Weighted clusters for the transverse-field Ising ferromagnet on a bond-depleted simple cubic lattice, J = (−1, −1, −1), h = 3.5

Spins 1/2 with Pauli matrices X, Y, Z sit on an infinite simple cubic lattice with 1/6 of its bonds removed. Its 3D cell has four sites (A1 to A4), and A3(1,0,0) is A3 shifted by (1,0,0) cells. Each cell's ten bonds form three symmetry classes:
class 1, J₁ = −1: A1–A3, A1–A3(1,0,0), A2–A4, A2–A4(1,0,0) (making chains)
class 2, J₂ = −1: A1–A4(0,0,1), A1–A4(1,0,1), A2–A3(0,1,0), A2–A3(1,1,0) (making chains)
class 3, J₃ = −1: A1–A2, A3–A4 (making dimers)
H = Σ J ZᵢZⱼ − h Σ Xᵢ counts each bond once, with h = 3.5. Bound the ground-state energy per site, e.

Bounds are rounded outwards (lower ones down, upper ones up). Unless stated otherwise, gaps and percentages come from the printed numbers.

Let z₁, z₂, z₃ be the means of ⟨ZZ⟩ over each class and x that of ⟨X⟩ over the sites. Then e = −z₁ − z₂ − 0.5 z₃ − 3.5 x. A site's X term anticommutes with its half of its bonds, of norm 2.5. Their squares add, so e ≥ −√(3.5² + 2.5²) ≥ −4.3012.

Any state bounds e from above. These repeat a unit along the given cell vectors, perhaps with commuting or disjoint gates on top, so that interval arithmetic can evaluate them on the infinite lattice.
optimized unit | repeated by | e ≤
four unentangled spins | (1,0,0) (0,1,0) (0,0,1) | −3.725 + 10⁻⁶
four spins with 10 commuting gates exp(−iθSᶻSᶻ), one a bond, in local axes | (1,0,0) (0,1,0) (0,0,1) | −3.7634
one 16-site cluster | (1,1,0) (1,−1,0) (0,1,−2) | −3.7477
one 16-site cluster joined by four 4-site gates | (1,1,0) (1,−1,0) (0,1,−2) | −3.7629

For Anderson's cluster bound, spread one cell's total couplings, −4 for z₁, −4 for z₂, −2 for z₃ and −14 for x, over the matching terms in a cluster, to make an operator W. Averaged over its symmetry copies, ⟨W⟩ = 4e in the ground state, so e ≥ λ/4 for its lowest eigenvalue λ. The weights can be tuned, and other terms added with weights that cancel over equivalent places, since neither changes that average. These are five of 38 clusters tried with tuned weights, each the best trade-off of bound and simplicity in its size range, except III, picked as a weaker contrast:
I, A1 with its five neighbours: A1, A2, A3, A3(1,0,0), A4(0,0,1), A4(1,0,1)
II, A1 with its five neighbours and two further sites: A1, A2, A3, A3(1,0,0), A4(0,0,1), A4(1,0,1), A1(1,0,0), A1(−1,0,0)
III, a square with four of its twelve neighbours: A1, A2, A4, A3, A1(0,0,−1), A2(0,−1,0), A3(0,1,0), A4(0,0,1)
IV, A1 with its five neighbours and five further sites: A1, A2, A3, A3(1,0,0), A2(0,−1,0), A4(0,0,1), A4(1,0,1), A1(1,0,0), A1(−1,0,0), A4, A4(1,0,0)
V, A1 with its five neighbours and seven further sites: A1, A2, A3, A3(1,0,0), A2(0,−1,0), A4(0,0,1), A4(1,0,1), A1(1,0,0), A1(−1,0,0), A4, A4(1,0,0), A3(0,1,0), A3(1,1,0)

The table has certified lower bounds on e, with the number of free weights in brackets. The gap is from a row's best bound to the best trial state's energy, relative to that energy's magnitude, 3.7634.
cluster | sites | bonds by class | equal weights | tuned weights | added pair terms | added three-site terms | gap | seconds
I | 6 | 2+2+1 | −4.0917 | −3.8777 (3) | −3.8777 (6) | none free | 3.0% | 0.1
II | 8 | 4+4+1 | −3.9886 | −3.8547 (6) | −3.8458 (16) | −3.8457 (51) | 2.2% | 0.8
III | 8 | 2+4+2 | −4.0775 | −3.8996 (1) | none free | none free | 3.6% | 0.2
IV | 11 | 6+6+3 | −3.9159 | −3.8277 (11) | −3.8147 (51) | not run | 1.4% | 6
V | 13 | 6+8+3 | −3.9645 | −3.8153 (13) | −3.8019 (76)* | not run | 1.0% | 59
A * marks a search that stopped early. On V, tuned weights close 74% of the gap from −3.9645 and added pair terms 6.7%. The 6 sites of I beat the 8 of III by 0.0219.

Number the sites of IV from 1 to 11. Each row's terms share its weight evenly.
for | terms | equal weight | mean in a ground state of that W | tuned weight
z₁ | 1–3, 1–4 | −4/3 | 0.526 | −3.1
z₁ | 2–10, 2–11 | −4/3 | 0.401 | −0.3
z₁ | 3–9, 4–8 | −4/3 | 0.398 | −0.6
z₂ | 1–6, 1–7 | −4/3 | 0.416 | −2.7
z₂ | 3–5, 4–5 | −4/3 | 0.425 | −0.9
z₂ | 6–9, 7–8 | −4/3 | 0.365 | −0.4
z₃ | 1–2 | −2/3 | 0.485 | −1.3
z₃ | 3–10, 4–11 | −4/3 | 0.415 | −0.7
x | 1 | −14/11 | 0.666 | −5.9
x | 2 | −14/11 | 0.792 | −1
x | 3, 4 | −28/11 | 0.735 | −3.8
x | 5 | −14/11 | 0.850 | −0.5
x | 6, 7 | −28/11 | 0.866 | −1.8
x | 8, 9 | −28/11 | 0.871 | −0.5
x | 10, 11 | −28/11 | 0.858 | −0.5
Equal weights let x be 0.666 on site 1 but 0.871 on the equivalent site 8. Tuning gives these two terms the weights −5.9 and −0.25, and both means become 0.811 in a mixture of the tuned W's lowest states. With these rounded weights, interval Cholesky factorization proves W ≥ −15.3114, so e ≥ −3.8279. The table's −3.8277 comes from a separate certificate, with the weights tuned to seven decimals.

That optimum still tells apart operators that the lattice makes equivalent. Added terms equalize the sets (a), (b) and (c) in turn, each the best of up to four tried, using six of the 40 further free weights.
set | added terms | mean just before its turn | weight
(a) | Z₁Z₁₀, Z₁Z₁₁ | 0.316 | −0.6
(a) | Z₂Z₃, Z₂Z₄ | 0.353 | 0.4
(a) | Z₈Z₁₁, Z₉Z₁₀ | 0.399 | 0.2
(b) | Z₁Z₈, Z₁Z₉ | 0.322 | −0.5
(b) | Z₃Z₄ | 0.351 | 0.2
(b) | Z₆Z₇ | 0.378 | 0.2
(b) | Z₁₀Z₁₁ | 0.388 | 0.1
(c) | Z₁Z₅ | 0.327 | −0.4
(c) | Z₃Z₆, Z₄Z₇ | 0.372 | 0.4
The 15 earlier weights are now −3.5, −0.2, −0.3, −3.4, −0.4, −0.2, −1.7, −0.3, −8.3, −0.9, −2, −0.5, −1.6, −0.4, −0.3. With this rounding, W ≥ −15.2778, so e ≥ −3.8195, a gain of 0.0084. With unrounded weights, the three steps bring 41%, 35% and 24% of the gain. The table's −3.8147 comes from a separate certificate, with all 51 free weights tuned to seven decimals.

The best lower bound is the table's entry for V with added pair terms, whose certificate isn't printed. So −3.8019 ≤ e ≤ −3.7634, which is 0.0384 to 0.0769 below the unentangled state's −3.725. Quantum Monte Carlo on 1152 sites at temperature 1/10 gives an uncertified −3.7679 ± 0.0005, 88% of the way from the lower bound to the upper.
uncertified mean | optimum of cluster V | best trial state | difference × coefficient in e
z₁ | 0.4017 | 0.4622 | −0.0605
z₂ | 0.4032 | 0.4622 | −0.0590
z₃ | 0.3934 | 0.4622 | −0.0344
x | 0.7999 | 0.7451 | 0.1918
The last column adds up to 0.0379, which differs from cluster V's gap of 0.0385 as its optimum's means are only approximate.

Retuning cluster IV, without added terms, at other values of h gives these bounds, beside its uncertified means:
h | e ≥ | z₁ | z₂ | z₃ | x
0.5 | −2.5251 | 0.99 | 0.99 | 0.99 | 0.10
1.5 | −2.7272 | 0.91 | 0.91 | 0.91 | 0.31
2.5 | −3.1455 | 0.72 | 0.72 | 0.72 | 0.54
4.5 | −4.7078 | 0.21 | 0.23 | 0.22 | 0.93
5.5 | −5.6537 | 0.14 | 0.16 | 0.15 | 0.96
7.5 | −7.6021 | 0.09 | 0.10 | 0.09 | 0.98
Used as a trial state at another h, the original ground state has energy e + (−x)(h − 3.5), which can't be below that row's bound. Since e ≤ −3.7634, h = 4.5 gives x ≤ (−4.7078 + 3.7634)/(−1) ≤ 0.945 and h = 2.5 gives x ≥ (−3.1455 + 3.7634)/1 ≥ 0.617.